Seven protons in the 0h11/2 shell with a 1/r repulsion: bounds on the lowest I = 13/2 level

Seven protons occupy one j = 11/2 orbit, a finite basis of 12 states. In MeV,
H = 2 n₀ + 1.75 n₂ + 1.58 n₄ + 1.48 n₆ + 1.44 n₈ + 1.48 n₁₀,
where n_J counts the pairs of angular momentum J = 0, 2, …, 10. The pair energies are the matrix elements of 1/r between oscillator orbitals, scaled and rounded. Bound E, the lowest of the four levels with total spin I = 13/2.

Bounds are rounded outwards (lower ones down, upper ones up), and the certificate's collected terms down. Gaps and percentages come from the printed numbers.

⟨H⟩ depends only on the mean n_J ≥ 0, so minimizing it under any conditions that every state obeys bounds E from below. There are 7·6/2 = 21 pairs, so E ≥ 21·1.44 = 30.24. Written as a sum over pairs, I² fixes X = 6 n₂ + 20 n₄ + 42 n₆ + 72 n₈ + 110 n₁₀ at I(I + 1) + 7·5·j(j + 1) = 195/4 + 5005/4 = 1300. These sum rules give 30.522, at n₆ = 106/15 and n₈ = 209/15.

The square of the rank-k multipole operator (k = 2, …, 11) can't be negative. Recoupled into pairs, it is G_k = 7 + 2 Σ R_k(J) n_J ≥ 0, with R_k(J) = −12{11/2 11/2 J; 11/2 11/2 k} (a 6j symbol). The five holes form pairs too. In a channel of w = 2J + 1 states, reordering the operators counts h_J = n_J + w(1 − 2·7/12) ≥ 0 of them, so n₀ ≥ 1/6, n₂ ≥ 5/6, n₄ ≥ 3/2, n₆ ≥ 13/6, n₈ ≥ 17/6 and n₁₀ ≥ 7/2. With v particles unpaired (the seniority), the quasi-spin Casimir gives n₀ = (7 − v)(7 − v)/24. The levels divide into 1 with v = 3 and 3 with v = 5, so n₀ ≤ 2/3.

Of these 17 inequalities the minimum violates eight. Each step imposes the violated one that raises the bound most. Only the closest runners-up are named, and bounds come from the unrounded minima.
1. G₂ = 7 + (10010 n₀ + 7562 n₂ + 2690 n₄ − 2590 n₆ − 5110 n₈ − 550 n₁₀)/5005 is −10.9 there. Imposing G₂ ≥ 0 gives E ≥ 31.194, at n₄ ≈ 1.15, n₆ ≈ 13.33 and n₁₀ ≈ 6.52. In its place, n₁₀ ≥ 7/2 would give 30.840, n₂ ≥ 5/6 would give 30.707 and G₈ (which was −3.6) would give 30.706.
2. Imposing n₂ ≥ 5/6 gives E ≥ 31.275, at n₂ = 5/6, n₆ ≈ 13.16, n₈ ≈ 0.744 and n₁₀ ≈ 6.26. In its place, G₉ (which was −3.5) would give 31.272, G₄ (which was −2.6) would give 31.253 and G₅ (which was −5.5) would give 31.246.
3. Imposing n₀ ≥ 1/6 gives E ≥ 31.334, at n₀ = 1/6, n₂ = 5/6, n₆ ≈ 12.52, n₈ ≈ 1.42 and n₁₀ ≈ 6.06. In its place, G₉ (which was −2.7) would give 31.334.
4. G₉ = 7 − (646646 n₀ − 260338 n₂ + 35853 n₄ + 250705 n₆ + 53767 n₈ + 1859 n₁₀)/323323 is −2.64 there. Imposing G₉ ≥ 0 gives E ≥ 31.393, at n₀ = 1/6, n₂ = 5/6, n₄ ≈ 1.91, n₆ ≈ 8.14, n₈ ≈ 4.74 and n₁₀ ≈ 5.22. In its place, G₅ (which was −5.4) would give 31.385.
Now all 17 hold. For a certificate, subtract the conditions with rounded multipliers, collect terms, and give all 21 pairs the lowest coefficient:
H ≥ H − 0.0673 G₂ − 0.0751 h₂ − 0.35 h₀ − 0.0221 G₉ + 0.000653 (X − 1300)
≥ −1.35379 + 1.55960 n₀ + 1.55934 n₂ + 1.55933 n₄ + 1.55938 n₆ + 1.55940 n₈ + 1.55935 n₁₀
≥ −1.35379 + 21·1.55933 ≥ 31.392. The unrounded certificate, which isn't printed, proves the stronger 31.393.
Leaving out one group at a time, the linear program falls to 31.208 without the even-rank G_k, to 31.272 without the hole pairs and to 31.380 without the odd-rank G_k, and can spare seniority.

Trial states in this sector bound E from above. The one of seniority 3, with n_J ≈ 0.67, 2.12, 2.58, 4.21, 5.18, 6.23, gives E ≤ 32.052. One of greatest G₂, with n_J ≈ 0.28, 2.52, 3.41, 3.59, 4.39, 6.82, gives E ≤ 32.071. The best I = 13/2 vector in 30 determinants (20 ms), with n_J ≈ 0.17, 1.18, 3.04, 5.77, 5.33, 5.51, gives E ≤ 31.578. The best vector's excess of 0.186 MeV over 31.392 comes from the certificate's terms (multiplier times value in the unrounded state), led by 0.0673·1.72 for G₂ (62%), 0.0221·1.88 for G₉ (22%) and 0.0751·0.346 for h₂ (14%). The other 2% is rounding and smaller terms.

For O of the form a†a†a† (T1) or a†a†a (T2), the three-body terms of O†O + OO† ≥ 0 cancel, which leaves 28 matrix conditions on the n_J, of size ≤ 6. Step 4 violates 13, above all T2 at rank 7/2. That one implies −136 n₀ + 189 n₂ + 116 n₄ − 72 n₆ + 36 n₈ − 32 n₁₀ ≥ 0, where step 4 has −226, and this cut alone gives 31.412. With all 28, a minimum (uncertified) has n_J ≈ 0.17, 1.04, 3.03, 5.71, 5.84, 5.21.
conditions | E ≥ | gap | time
sum rules | 30.522 | 189% | <1 ms
linear program | 31.393 | 33% | 1 ms
+ T1 | 31.475 | 18% | 20 ms
+ T2 | 31.518 | 11% | 40 ms
Gaps to the upper bound are shares of the 0.56 MeV spread of the pair energies. So 31.518 ≤ E ≤ 31.578 MeV, with the lower bound from the T2 row, whose own certificate isn't printed.

Nearby spins have these numbers of levels, two lower bounds and upper bound.
I | levels | linear program | + T1, T2 | E ≤
5/2 | 3 | 31.419 | 31.547 | 31.621
7/2 | 4 | 31.414 | 31.542 | 31.603
9/2 | 4 | 31.408 | 31.535 | 31.667
11/2 | 5 | 31.401 | 31.527 | 31.560
13/2 | 4 | 31.393 | 31.518 | 31.578
15/2 | 5 | 31.383 | 31.507 | 31.571
17/2 | 4 | 31.372 | 31.495 | 31.543
19/2 | 4 | 31.363 | 31.481 | 31.546
A further trial vector, of unrestricted spin, puts the ground state at or below 31.356. Run on all 17 possible spins, listed or not, the linear program leaves 21/2 ≤ I ≤ 35/2 for it, the least bound among the rest being 31.363 at I = 19/2. Adding T1 and T2 proves that I = 35/2, the least bound among the rest being 31.370 at I = 31/2.